The monomer–dimer gas on a three-dimensional net with coordination 4 and 5

The infinite net has sites A to E in each cell (r₁,r₂,r₃). The bonds are A–B, A–C, A–D(1,0,0), A–D(1,0,−1), B–C(1,−1,0), B–D, B–E, B–E(0,0,−1), C–D, C–E(0,1,0), C–E(0,1,−1) and their translates, where a bare letter means cell 0. Dimers cover bonds, no two sharing a site, with activity z = 1/4. Bound the pressure p = lim (ln Z)/N per site.

Bounds are rounded outwards (lower ones down, upper ones up). Gaps and percentages come from the printed numbers.

By Heilmann–Lieb the matching polynomial's roots are real, with squares x ≤ 4(5 − 1) = 16. So p is the mean of g(x) = ½ ln(1 + (1/4)x), whose derivatives alternate in sign. By Godsil, ⟨xᵏ⟩ counts closed walks of length 2k on the tree of self-avoiding paths.

From A or D, the paths of 1, 2, … steps number 4, 14, 48, 164, 558, and the closed walks of 2, 4, … steps 4, 4² + 2×4 + 2×3 = 30, 4³ + 2×4×14 + 2×4² + 2×3² + 48 = 274, then 2762 and 29546.
From B or C, the paths of 1, 2, … steps number 5, 16, 56, 188, 628, and the closed walks of 2, 4, … steps 5, 5² + 4×3 + 4 = 41, 5³ + 2×5×16 + 4×3² + 4² + 56 = 393, then 4081 and 44521.
From E, the paths of 1, 2, … steps number 4, 16, 52, 172, 592, and the closed walks of 2, 4, … steps 4, 4² + 4×4 = 32, 4³ + 2×4×16 + 4×4² + 52 = 308, then 3224 and 35428.
With two rings of 4 bonds per cell, the mean first departs from that on the tree of all non-reversing paths at k = 4: 16926/5 − 8×2/5 = 3382.

For k = 0, 1, …, the moments mₖ = ⟨xᵏ⟩ begin 1, 22/5, 174/5, 1642/5, 3382, 183562/5, 2064342/5, 23813938/5. The means of (16 − x)xᵏ begin 58/5, 178/5, 1142/5, 9362/5, 86998/5, 174530.

A Gauss, Radau or Lobatto rule replaces the spectrum by a few weighted nodes with the same moments up to order K, fixing none, one or both ends of x's range as nodes. The others are the roots of a polynomial that is orthogonal under the weight which vanishes at those ends. The rule integrates a Hermite interpolant of g, whose remainder has one sign, so rules with a node at 0 give lower bounds and the others upper bounds.
K = 1: Lobatto gives (29/40) g(0) + (11/40) g(16), so p ≥ 0.221.
   Gauss gives g(22/5), so p ≤ 0.371.
K = 2: Radau gives (193/435) g(0) + (242/435) g(87/11), so p ≥ 0.303.
   Radau gives 0.8971 g(89/29) + (193/1875) g(16) ≈ 0.2554 + 0.0828, so p ≤ 0.339.
K = 3: Lobatto gives 0.3782 g(0) + 0.57896 g(571/89) + 0.04285 g(16) ≈ 0 + 0.2770 + 0.0345, so p ≥ 0.3115.
   Gauss, from the roots of 193x² − 2191x + 2924, gives 0.6544 g(1.545) + 0.3456 g(9.808) ≈ 0.1069 + 0.2141, so p ≤ 0.3210.
K = 4: Radau, from the roots of 731x² − 10789x + 30772, gives 0.2840 g(0) + 0.48368 g(3.8635) + 0.232319 g(10.8957) ≈ 0 + 0.16347 + 0.15272, so p ≥ 0.3161.
   Radau, from the roots of 4319x² − 42465x + 45284, gives 0.5883 g(1.217) + 0.39321 g(8.6151) + 0.018535 g(16) ≈ 0.07813 + 0.22582 + 0.01492, so p ≤ 0.3189.
K = 5: Lobatto, from the roots of 11321x² − 149820x + 365771, gives 0.2555 g(0) + 0.45723 g(3.2295) + 0.27913 g(10.004) + 0.008182 g(16) ≈ 0 + 0.13531 + 0.17488 + 0.00658, so p ≥ 0.31677.
   Gauss, from the roots of 10924x³ − 198679x² + 884989x − 567364, gives 0.4702 g(0.7679) + 0.365227 g(5.84224) + 0.164563 g(11.5773) ≈ 0.041286 + 0.164423 + 0.111863, so p ≤ 0.31758.
K = 6: Radau, from the roots of 283682x³ − 6117263x² + 37118831x − 55054244, gives 0.2080 g(0) + 0.385998 g(2.19858) + 0.2841207 g(7.341161) + 0.121887 g(12.0241) ≈ 0 + 0.084539 + 0.148047 + 0.084577, so p ≥ 0.31716.
   Radau, from the roots of 1245890x³ − 20773087x² + 82386335x − 44929732, gives 0.4332 g(0.6467) + 0.35922 g(5.1062) + 0.204015 g(10.9203) + 0.003606 g(16) ≈ 0.03246 + 0.14776 + 0.13429 + 0.00290, so p ≤ 0.31741.

Gaps are relative to the last row's midpoint, p ≈ 0.317, and some odd K are skipped.
K | p ≥ | p ≤ | gap/p
6 | 0.31716 | 0.31741 | 0.079%
7 | 0.317214 | 0.317290 | 0.024%
8 | 0.317250 | 0.317274 | 0.0076%
10 | 0.3172585 | 0.3172610 | 0.00079%
12 | 0.31725942 | 0.31725969 | 8.5×10⁻⁵%
These rules and 14 exact moments took 4 s. The Mayer series begins 11/20 − 87/160 + 821/960 − 1691/1024 ≈ −0.7899, with growing terms from the second on. At K = 8, knowing only x ≤ 32 gives p ≤ 0.317282, and having no ceiling p ≤ 0.317290, which multiply the gap by 1.3 and 1.7.

The covered share of the sites is ρ = ⟨zx/(1 + zx)⟩. Its derivatives in x alternate too, and the rules without the top node are Padé approximants. These are the first few.
ρ ≤ 22z/(5 + 22z) ≤ 0.5239
ρ ≥ 242z/(55 + 435z) ≥ 0.3694
ρ ≤ (4246z + 14620z²)/(965 + 10955z + 14620z²) ≤ 0.4278
ρ ≥ (16082z + 110164z²)/(3655 + 53945z + 153860z²) ≥ 0.4075
ρ ≤ (240328z + 2470162z² + 2836820z³)/(54620 + 993395z + 4424945z² + 2836820z³) ≤ 0.4149
K = 12 gives 0.4129521 ≤ ρ ≤ 0.4129554. The Bethe approximation, which ignores rings, gives p ≈ 0.317213, and that lies 0.015% of p below the lower bound.